Sum-rule bounds on the polarizability of nitrosyl chloride

Nitrosyl chloride, ClNO, lies in the yz plane, with z pointing from N to O and Cl on the +y side. It has Cl–N = 2.00 Å, N–O = 1.14 Å and ∠ClNO = 114°. Ĥ is the Coulomb Hamiltonian of 8 electrons (24 more are frozen) in 8 orbitals: 2a″² 3a″² 12a′² 13a′² of Hartree–Fock (RHF) in aug-cc-pVDZ, and the 4 virtual combinations spanning their coupled response to an electric field along x. Its rounded integrals define a finite-basis problem, not the continuum one. Energies are in Eh, with totals counted from E(RHF) = −588.726 Eh. The Fock levels are 2a″ −0.732 (58% on O), 3a″ −0.456, 12a′ −0.456, 13a′ −0.431 (57% on Cl), v₁ 0.252, v₂ 0.384, v₃ 0.447 and v₄ 0.452. Percentages are uncertified weights of orbitals on atoms and, below, of vectors in excitations i → a of the RHF determinant (only the largest are listed).

ψ is the lowest of 900 ¹A′ states (in Cs). An excited state n, at ω above it, has strength s = |⟨n|X|ψ⟩|², where X sums the electrons' coordinates. Bound α_xx = 2Σs/ω in atomic units, from the sums m_k = Σsωᵏ, which are expectation values in ψ, and a sharp floor under ω. Bounds are rounded outwards. Widths are taken from the printed bounds; other table entries, intermediate steps and diagnostics use unrounded values.

X takes ψ into 864 excited ¹A″ states, as 33% 3a″ → v₁, 18% 12a′ → v₄ and 17% 2a″ → v₃. The lowest (94% 3a″ → v₁) has ω ≥ Δ = 0.456. Both ψ and Δ come from an untimed diagonalization, and are then verified. The sums are m₀ = 5.59231, m₁ = 3.75809, m₂ = 2.63307 and m₃ = 1.91790. Putting every ω at Δ gives Unsöld's α_xx ≤ 2m₀/Δ = 11.185/0.456 ≈ 24.6. The mean is a₁ = m₁/m₀ = 0.67201, so by convexity α_xx ≥ 11.185/0.67201 ≈ 16.64. With the variance b₁² = m₂/m₀ − a₁² ≈ 0.01924, the worst case is a 2×2 matrix with elements a₁, b₁ and a* that has one level at Δ. That needs a* = 0.456 + 0.01924/(0.67201 − 0.456) ≈ 0.5451, so α_xx ≤ 11.185/(0.67201 − 0.01924/0.5451) ≈ 17.57. From m₃ the true element is a₂ ≈ 0.7076, and 11.185/(0.67201 − 0.01924/0.7076) ≈ 17.34 is a lower bound again. In general the sums through m_2k fix k Lanczos steps, and α_xx = 2m₀/(a₁ − b₁²/(a₂ − b₂²/…)). As the derivatives of 1/ω alternate in sign, this is too low when cut off after a_k (Gauss), and too high when closed by the a* that puts a pole at Δ (Radau):
k | a_k | b_k | a* | α_xx ≥ | ≤ | width/middle
1 | 0.6720 | 0.1387 | 0.5451 | 16.64 | 17.57 | 5.4%
2 | 0.7076 | 0.2996 | 1.008 | 17.34 | 17.46 | 0.69%
3 | 1.603 | 0.6152 | 1.093 | 17.408 | 17.428 | 0.11%
4 | 1.244 | 0.3827 | 1.422 | 17.4249 | 17.4269 | 0.011%

The 4 steps take 5 ms. At k = 2, Gauss puts the rounded strengths 3.152 at 0.550 and 2.441 at 0.830, and Radau 1.351 at 0.456, 4.130 at 0.728 and 0.111 at 1.203. The uncertified spectrum's main lines are 1.13 at 0.457 (94% 3a″ → v₁), 1.31 at 0.648 (70% 12a′ → v₄) and 1.15 at 0.702 (89% 3a″ → v₃). Radau's pole at Δ gives 34% of its bound, and the real level 28% of α_xx. The upper side has 23% of the unrounded slack. The oscillator strengths sum to 2m₁ = 7.52, against 8 active electrons.

For comparison, coupled Hartree–Fock with all electrons and all of aug-cc-pVDZ gives α_xx = 20.4 (uncertified). At a frequency ν < 0.456, 2/ω becomes 1/(ω − ν) + 1/(ω + ν). At k = 4, the ν² coefficient of α_xx lies in [49.03, 49.17], and α_xx(ν) in:
ν | k = 1 | k = 2 | k = 4
0.14 | [17.3, 18.7] | [18.31, 18.51] | [18.4550, 18.4608]
0.27 | [19.8, 23.0] | [21.68, 22.47] | [22.241, 22.291]
0.41 | [26.5, 52.1] | [33.5, 47.8] | [41.8, 45.1]

Changing Cl–N from 2.00 Å, with new orbitals:
Cl–N | Δ | m₀ | a₁ | b₁ | α_xx at k = 1 | at k = 4
2.70 Å | 0.405 | 5.938 | 0.6427 | 0.175 | [18.4, 20.3] | [19.9728, 19.9759]
3.20 Å | 0.345 | 5.605 | 0.5997 | 0.216 | [18.6, 22.0] | [21.333, 21.345]

So α_xx rises at each step from 2.00 Å to 3.20 Å.